Order of two Bloch levels at M in a hexagonal lattice with space group P6₃mc

A particle in the infinite continuum has H = −∇² + V, with

V = 0.3 C₁ − 0.2 C₂ + 0.3 C₃
C₁ = sin 2z
C₂ = [sin x − sin y − sin(x − y)] sin z
C₃ = [sin x − sin y − sin(x − y)] cos z

The coordinates are the phases bᵢ·r of the cell's reciprocal basis, so ∇² = ∂x² + ∂x∂y + ∂y² + 0.25∂z², with energies in units of ħ²b₁²/2m. Reciprocal vectors G = (h, j, l) have integer entries, and |G|² = h² + hj + j² + 0.25l².

At Bloch vector k = (1/2, 0, 0), sector A is even under (x, y, z) → (−x, −x + y, z + π) and (x, x − y, z). Sector B is odd under (−x, −x + y, z + π) and (−x, −y, z + π). Bound their lowest levels, E_A and E_B, and Δ = E_B − E_A.

Bounds are rounded outwards (lower ones down, upper ones up), and each term in a sum's upper bound is rounded up. Percentages and bounds on Δ come from the printed numbers.

Term by term V ≥ −(0.3×1 + 0.2×3 + 0.3×3) = −1.8, and subdividing the cell proves V ≥ v = −1.23.

Sector A has symmetrized waves of kinetic energy 0.25, 0.5, 0.5, …, of which eight are needed.

function | kinetic energy t | mean square
f₁ = cos(x/2) | 0.25 | 1/2
f₂ = sin(x/2) sin z | 0.5 | 1/4
f₃ = sin(x/2) cos z | 0.5 | 1/4
f₄ = cos(x/2) sin 2z | 1.25 | 1/4
f₅ = sin(3x/2 − y) sin z + sin(x/2 + y) sin z | 2 | 1/2
f₆ = sin(3x/2 − y) cos z + sin(x/2 + y) cos z | 2 | 1/2
f₇ = sin(3x/2) sin z | 2.5 | 1/4
f₈ = sin(3x/2) cos z | 2.5 | 1/4

C₁f₁ = f₄
C₂f₁ = (1/2) f₂ − (1/2) f₅ + (1/2) f₇
C₃f₁ = (1/2) f₃ − (1/2) f₆ + (1/2) f₈
Vf₁ = −0.1 f₂ + 0.15 f₃ + 0.3 f₄ + 0.1 f₅ − 0.15 f₆ − 0.1 f₇ + 0.15 f₈

So f₁ has energy θ = 0.25, and squared couplings (after normalization) w₂ = 0.1²/2 = 0.005, w₃ = 0.15²/2 = 0.01125, w₄ = 0.3²/2 = 0.045, w₅ = 0.1² = 0.01, w₆ = 0.15² = 0.0225, w₇ = 0.1²/2 = 0.005 and w₈ = 0.15²/2 = 0.01125. W = V − v is nonnegative with mean 1.23 in f₁, so Cauchy–Schwarz gives W ≥ |Wf₁⟩⟨Wf₁|/⟨f₁, Wf₁⟩ (Aronszajn). This rank-one term lifts the lowest level of −∇² + v from −0.98 to at least E, for any E between that and the next level, −0.73, at which Σ w/(t + v − E) ≤ 1.23²/(E + 0.98) − 1.23. At E = −0.74 the left side is 0.01625/0.01 + 0.045/0.76 + 0.0325/1.51 + 0.01625/2.01 ≤ 1.625 + 0.060 + 0.022 + 0.009 = 1.716 and the right is at least 5.073, so E_A ≥ −0.74. V averages 0 in f₃, so f₁ + u f₃ has energy (0.25 + 0.15 u + 0.25 u²)/(1 + 0.5 u²), and u = −0.52 gives E_A ≤ 0.22.

Sector B starts at t = 0.25, 0.5, 0.5, …, of which ten are needed.

function | t | mean square
g₁ = sin(x/2) | 0.25 | 1/2
g₂ = cos(x/2) cos z | 0.5 | 1/4
g₃ = cos(x/2) sin z | 0.5 | 1/4
g₄ = cos(x/2 − y) cos z | 1 | 1/4
g₅ = cos(x/2 − y) sin z | 1 | 1/4
g₆ = sin(x/2) sin 2z | 1.25 | 1/4
g₇ = cos(3x/2 − y) cos z + cos(x/2 + y) cos z | 2 | 1/2
g₈ = cos(3x/2 − y) sin z + cos(x/2 + y) sin z | 2 | 1/2
g₉ = cos(3x/2) cos z | 2.5 | 1/4
g₁₀ = cos(3x/2) sin z | 2.5 | 1/4

C₁g₁ = g₆
C₂g₁ = (1/2) g₃ − g₅ + (1/2) g₈ − (1/2) g₁₀
C₃g₁ = (1/2) g₂ − g₄ + (1/2) g₇ − (1/2) g₉
Vg₁ = 0.15 g₂ − 0.1 g₃ − 0.3 g₄ + 0.2 g₅ + 0.3 g₆ + 0.15 g₇ − 0.1 g₈ − 0.15 g₉ + 0.1 g₁₀

Here θ = 0.25, and w₂ = 0.15²/2 = 0.01125, w₃ = 0.1²/2 = 0.005, w₄ = 0.3²/2 = 0.045, w₅ = 0.2²/2 = 0.02, w₆ = 0.3²/2 = 0.045, w₇ = 0.15² = 0.0225, w₈ = 0.1² = 0.01, w₉ = 0.15²/2 = 0.01125 and w₁₀ = 0.1²/2 = 0.005. Now W has mean 1.23, and E = −0.74 lies between −0.98 and −0.73. The sum is 0.01625/0.01 + 0.065/0.51 + 0.045/0.76 + 0.0325/1.51 + 0.01625/2.01 ≤ 1.625 + 0.128 + 0.060 + 0.022 + 0.009 = 1.844, against 1.23²/0.24 − 1.23 ≥ 5.073, so E_B ≥ −0.74. V averages 0 in g₄, so g₁ + u g₄ has energy (0.25 − 0.3 u + 0.5 u²)/(1 + 0.5 u²), and u = 0.37 gives E_B ≤ 0.20.

So far −0.96 ≤ Δ ≤ 0.94, which leaves the order open. Now let P project on a sector's n functions of least kinetic energy, listed above or not. Ritz's upper bound ignores the rest. Schur's lower bound keeps the couplings to them, but lowers V to −1.23 among them. Aronszajn's lowers W = V + 1.23 ≥ 0 to WP(PWP)⁻¹PW, and also bounds the second level, which Temple's inequality needs.

sector | n | Ritz (upper) | Schur | Aronszajn | Temple | (upper − best lower)/splitting | time
A | 1 | 0.25 | −0.75 | −0.74 | no bound | 4440% | 5 ms
A | 3 | 0.17 | −0.57 | −0.50 | no bound | 3005% | 5 ms
A | 9 | 0.061 | −0.032 | −0.018 | −0.410 | 354% | 5 ms
A | 21 | 0.0158 | 0.0101 | 0.0105 | −0.0389 | 24% | 7 ms
A | 50 | 0.011754 | 0.011675 | 0.011678 | 0.010132 | 0.34% | 13 ms
A | 111 | 0.01168864 | 0.01168849 | 0.01168849 | 0.01168331 | 0.00067% | 33 ms
B | 1 | 0.25 | −0.76 | −0.74 | no bound | 4440% | 4 ms
B | 3 | 0.17 | −0.39 | −0.32 | no bound | 2197% | 5 ms
B | 7 | 0.040 | −0.063 | −0.047 | −0.345 | 390% | 8 ms
B | 17 | −0.0033 | −0.0142 | −0.0132 | −0.0672 | 44% | 7 ms
B | 40 | −0.01040 | −0.01066 | −0.01065 | −0.01366 | 1.1% | 10 ms
B | 89 | −0.0106090 | −0.0106102 | −0.0106101 | −0.0106355 | 0.0049% | 25 ms
B | 201 | −0.01060999 | −0.01061000 | −0.01061000 | −0.01061001 | 4.5×10⁻⁵% | 88 ms

Hence −0.02229864 ≤ Δ ≤ −0.02229848, and B is lower. Among all the levels at this k (uncertified), E_A is band 2 and E_B is band 1.

First-order perturbation theory gives Δ = 0, missing the splitting. Second order gives 0.25 − 0.01625/0.25 − 0.045/1 − 0.0325/1.75 − 0.01625/2.25 ≈ 0.1142 for A, which is provably too high, by about 460% of |Δ|. For B it gives 0.25 − 0.01625/0.25 − 0.065/0.75 − 0.045/1 − 0.0325/1.75 − 0.01625/2.25 ≈ 0.0275, which is provably too high, by about 171% of |Δ|.

Against E_B ≈ −0.0106, at n = 7 the Ritz value, 0.0398, is 0.0504 too high and the Schur bound, −0.0621, is 0.0515 too low. The omitted part of the state has mean kinetic energy 2.2 and mean potential −0.4 (uncertified), where the bound assumes −1.23. Giving every omitted function the least of their kinetic energies, 1.75, makes the Schur bound −0.1223, which multiplies its error by 2.2. Using the floor −1.8 instead makes the Schur bound −0.2193, which multiplies its error by 4.1.